Delsarte–Yudin bounds for 28 particles on the sphere S² with the soft-core repulsion 1/(1 + r³)

N = 28 classical particles lie on the unit sphere in ℝ³, and r is the chord between two. The energy E sums 1/(1 + r³) over all 378 pairs, and E₀ is its minimum. Particles may coincide.

Bounds are rounded outwards (lower ones down, upper ones up). Gaps and the slack on the trial come from the printed bounds.

Write 1/(1 + r³) as f(t), with t = x·y = 1 − r²/2. The zonal polynomials of S² are P₁ = t, P₂ = (3t² − 1)/2, P₃ = (5t³ − 3t)/2, P₄ = (35t⁴ − 30t² + 3)/8, P₅ = (63t⁵ − 70t³ + 15t)/8, … By the addition theorem, each structure factor S_k = 1 + (1/14) Σ_pairs P_k(t) is a sum of squares. For h = Σ c_k P_k,
E = 392 c₀ − 14 h(1) + Σ_pairs (f − h) + 14 Σ_(k≥1) c_k S_k,
so E₀ ≥ 392 c₀ − 14 h(1) if h ≤ f and c₁, c₂, … ≥ 0. Numerically f = 0.362 + 0.403 P₁ + 0.210 P₂ + 0.0677 P₃ + 0.00351 P₄ − 0.0142 P₅ − 0.0135 P₆ − 0.00870 P₇ + … The negative P₅ term rules out h = f.

Linear programs find h, and interval arithmetic proves h ≤ f. The dual optimum (uncertified) gives a particle w partners at each contact point t, and its first negative S_k shows the least degree worth trying next.
degree | t (w) with w ≥ 0.01 | f(t) | lower bound | next S_k ≤ −0.002 (k ≤ 30) | seconds
1 | −0.037 (27) | 0.251 | 94.8 | S₂ = −12 | 0.04
2 | −1 (6.7), 0.282 (20.3) | 0.111, 0.368 | 114.8 | S₃ = −13 | 0.04
3 | −0.648 (11.8), 0.373 (13.8), 1 (1.5) | 0.143, 0.416, 1 | 124.468 | S₄ = −3.4 | 0.03
4 | −0.69 (10.5), 0.29 (14.3), 1 (2.1) | 0.139, 0.371, 1 | 124.623 | S₇ = −2.2 | 0.03
7 | −0.724 (8.7), −0.376 (2.7), 0.318 (13.6), 1 (2) | 0.135, 0.18, 0.386, 1 | 124.712 | S₁₂ = −0.63 | 0.04
12 | −0.731 (8.2), −0.412 (3.2), 0.318 (13.6), 1 (2) | 0.134, 0.174, 0.386, 1 | 124.713 | S₁₇ = −0.95 | 0.04
17 | −0.738 (7.5), −0.584 (1.5), −0.375 (2.4), 0.319 (13.5), 1 (2) | 0.134, 0.151, 0.18, 0.386, 1 | 124.715 | – | 0.06

The best of 300 descents puts the particles on 10 sites, to within r = 0.02: 8 sites holding 3 and 2 sites holding 2. Pairs of sites lie at t = −1 (×1), −0.771 (×8), −0.567 (×4), −0.466 (×8), 0.217 (×8), 0.337 (×8), 0.466 (×8). Its S_k start 0, 0.0014, 0, 0.089, 8.3, 5.1, 0.050. Its verified energy gives 124.715 ≤ E₀ ≤ 124.934. Random positions average 136.80, so the correlation energy (the amount that the upper bound saves) is 11.87. Relative to the correlation energy, the gap is 254% at degree 1, 85% at 2, 3.9% at 3, 2.6% at 4, 1.9% at 7, 1.9% at 12 and 1.8% at 17.

A short certificate is exactly
h = 0.353856 + 0.38646 P₁ + 0.19103 P₂ + 0.06079 P₃ + 0.00457 P₄ + 0.00329 P₇,
with h ≤ f proved on 28 subintervals. It has h(1) = 0.999996 against f(1) = 1, so E₀ ≥ 124.711. Its slack on the trial is 0.223. From unrounded values, the S_k supply 5.3% of that, including S₄ (2.6%). The table shares out the rest, assigning the trial's pairs to the nearest local minimum of f − h.
t | P₁, P₂, P₃, P₄, P₇ | f | h | pairs | share of slack
−0.724 | −0.724, 0.286, 0.137, −0.389, −0.068 | 0.135089 | 0.135089 | 112 | 27.2%
−0.377 | −0.377, −0.287, 0.432, −0.07, 0.071 | 0.179523 | 0.179520 | 48 | 1.4%
0.318 | 0.318, −0.348, −0.397, 0.041, −0.195 | 0.385651 | 0.385647 | 192 | 66.1%
1 | 1, 1, 1, 1, 1 | 1.000000 | 0.999996 | 26 | under 0.1%

The same h gives E₀ ≥ 0.176928N² − 0.499998N for every N.
N | lower | trial's sites × occupancy | upper
26 | 106.603 | 8×3 + 1×2 | 106.801
27 | 115.480 | 9×3 | 115.705
28 | 124.711 | 8×3 + 2×2 | 124.934
29 | 134.296 | 9×3 + 1×2 | 134.586
30 | 144.235 | 10×3 | 144.583

Must particles come close? If all pairs have r ≥ r₀, h ≤ f is only needed there, and degree 30 gives E ≥ 124.765 for r₀ = 0.05, E ≥ 124.916 for r₀ = 0.1 and E ≥ 125.424 for r₀ = 0.2. The last exceeds the upper bound, so every ground state has a pair with r < 0.2.